Ground-state positivity for the transverse-field Ising model on an open chain of six sites

Each site has a spin ½ with Pauli matrices X, Y, Z, and a string is a product of these. Without a trial state, bound ⟨O⟩ from below in every ground state, for
  (a) H = 2Z₁Z₂ + Z₂Z₃ + 2Z₃Z₄ + Z₄Z₅ + Z₅Z₆ − 4X₁ − 2X₂ − 2X₃ − 2X₄ − 2X₅ − 2X₆
    O = −Z₁Z₂
  (b) H = Z₁Z₂ + Z₂Z₃ + Z₃Z₄ + Z₄Z₅ + Z₅Z₆ − X₁ − X₂ − X₃ − X₄ − X₅ − X₆
    O = X₂
  (c) H = −3Z₁Z₂ + Z₂Z₃ − Z₃Z₄ + Z₄Z₅ − 3Z₅Z₆ − 4X₁ − 4X₂ − 3X₃ − 3X₄ − 4X₅ − 4X₆
    O = Z₅Z₆
  (d) H = −2Z₁Z₂ − 2Z₂Z₃ − 2Z₃Z₄ − 2Z₄Z₅ − 2Z₅Z₆ − X₁ − X₂ − X₃ − X₄ − X₅ − X₆
    O = X₁

Lower bounds are rounded down. Percentages come from the rounded numbers as printed.

(a) No operator A can lower a ground state's energy E₀, so ⟨A†[H, A]⟩ = ⟨A†(H − E₀)A⟩ ≥ 0. Write Re for the Hermitian part. Take
  A₁ = 3X₁ − iY₁Z₂
    [H, A₁] = 12iY₁Z₂ − 4X₁ − 8Z₁Z₂ + 4Y₁Y₂
    Re(A₁†[H, A₁]) = −24 − 40Z₁Z₂ + 8X₁ + 4X₂
Let W = Re(A₁†[H, A₁]), and compare it with O term by term:
operator | coefficient in W | in 40·O
Z₁Z₂ | −40 | −40
X₁ | 8 | 0
X₂ | 4 | 0
1 | −24 | 0
So 40·O = W + 24 − 8X₁ − 4X₂. As ⟨W⟩ ≥ 0 and no string's mean exceeds 1 in size, ⟨O⟩ ≥ (24 − 8 − 4)/40 = 3/10 = 0.3.

Numerically (uncertified) the mean is 0.323, of which the bound proves 93%.

(b) Squares have nonnegative means in any state. Take
  A₁ = 2Z₂ − iY₂
    [H, A₁] = −2Z₁X₂ − 2X₂Z₃ + 4iY₂ − 2Z₂
    Re(A₁†[H, A₁]) = −8 − 2Z₁Z₂ − 2Z₂Z₃ + 10X₂
  A₂ = 9Y₂ + 4iZ₂ + 4iZ₁X₂ + 4iX₂Z₃
    A₂†A₂ = 129 − 72X₂ + 72Z₁Z₂ + 72Z₂Z₃ + 32Z₁Z₃
Let W = 36Re(A₁†[H, A₁]) + A₂†A₂:
operator | in W | in 288·O
X₂ | 36·10 − 72 = 288 | 288
Z₁Z₂ | 36·(−2) + 72 = 0 | 0
Z₂Z₃ | 36·(−2) + 72 = 0 | 0
Z₁Z₃ | 32 | 0
1 | 36·(−8) + 129 = −159 | 0
So 288·O = W + 159 − 32Z₁Z₃. Thus ⟨O⟩ ≥ (159 − 32)/288 = 127/288 ≥ 0.4409.

Numerically the mean is 0.741, of which the bound proves 60%.

(c) Take
  A₁ = 3X₆ + iZ₅Y₆
    [H, A₁] = −18iZ₅Y₆ − 6X₆ − 8Y₅Y₆ + 8Z₅Z₆
    Re(A₁†[H, A₁]) = −36 + 60Z₅Z₆ + 8X₅ + 8X₆
  A₂ = 5 − 10X₅ − 3iY₅Z₆ + 5X₅X₆
    A₂†A₂ = 159 − 60Z₅Z₆ − 100X₅ − 100X₆ + 50X₅X₆
Let W = 13Re(A₁†[H, A₁]) + A₂†A₂:
operator | in W | in 720·O
Z₅Z₆ | 13·60 − 60 = 720 | 720
X₅ | 13·8 − 100 = 4 | 0
X₆ | 13·8 − 100 = 4 | 0
X₅X₆ | 50 | 0
1 | 13·(−36) + 159 = −309 | 0
So 720·O = W + 309 − 4X₅ − 4X₆ − 50X₅X₆. Thus ⟨O⟩ ≥ (309 − 4 − 4 − 50)/720 = 251/720 ≥ 0.3486.

Numerically the mean is 0.355, of which the bound proves 98%.

(d) A commutator with H has mean 0 in any eigenstate. Take
  A₁ = 3Y₁ + 9iZ₁ + iX₁Z₂
    [H, A₁] = 12iX₁Z₂ − 14Y₁ − 6iZ₁ − 2X₁Y₂
    Re(A₁†[H, A₁]) = −84 + 22Z₁Z₂ + 144X₁ + 2X₂ − 18Y₁Y₂
  i[H, Y₁Z₂]/2 = −2X₁ + Z₁Z₂ − Y₁Y₂, whose mean is 0
Let W = Re(A₁†[H, A₁]) − 18(i[H, Y₁Z₂]/2):
operator | in W | in 180·O
X₁ | 144 − 18·(−2) = 180 | 180
Z₁Z₂ | 22 − 18 = 4 | 0
X₂ | 2 | 0
Y₁Y₂ | −18 − 18·(−1) = 0 | 0
1 | −84 | 0
So 180·O = W + 84 − 4Z₁Z₂ − 2X₂. Thus ⟨O⟩ ≥ (84 − 4 − 2)/180 = 13/30 ≥ 0.4333.

Numerically the mean is 0.501, of which the bound proves 86%.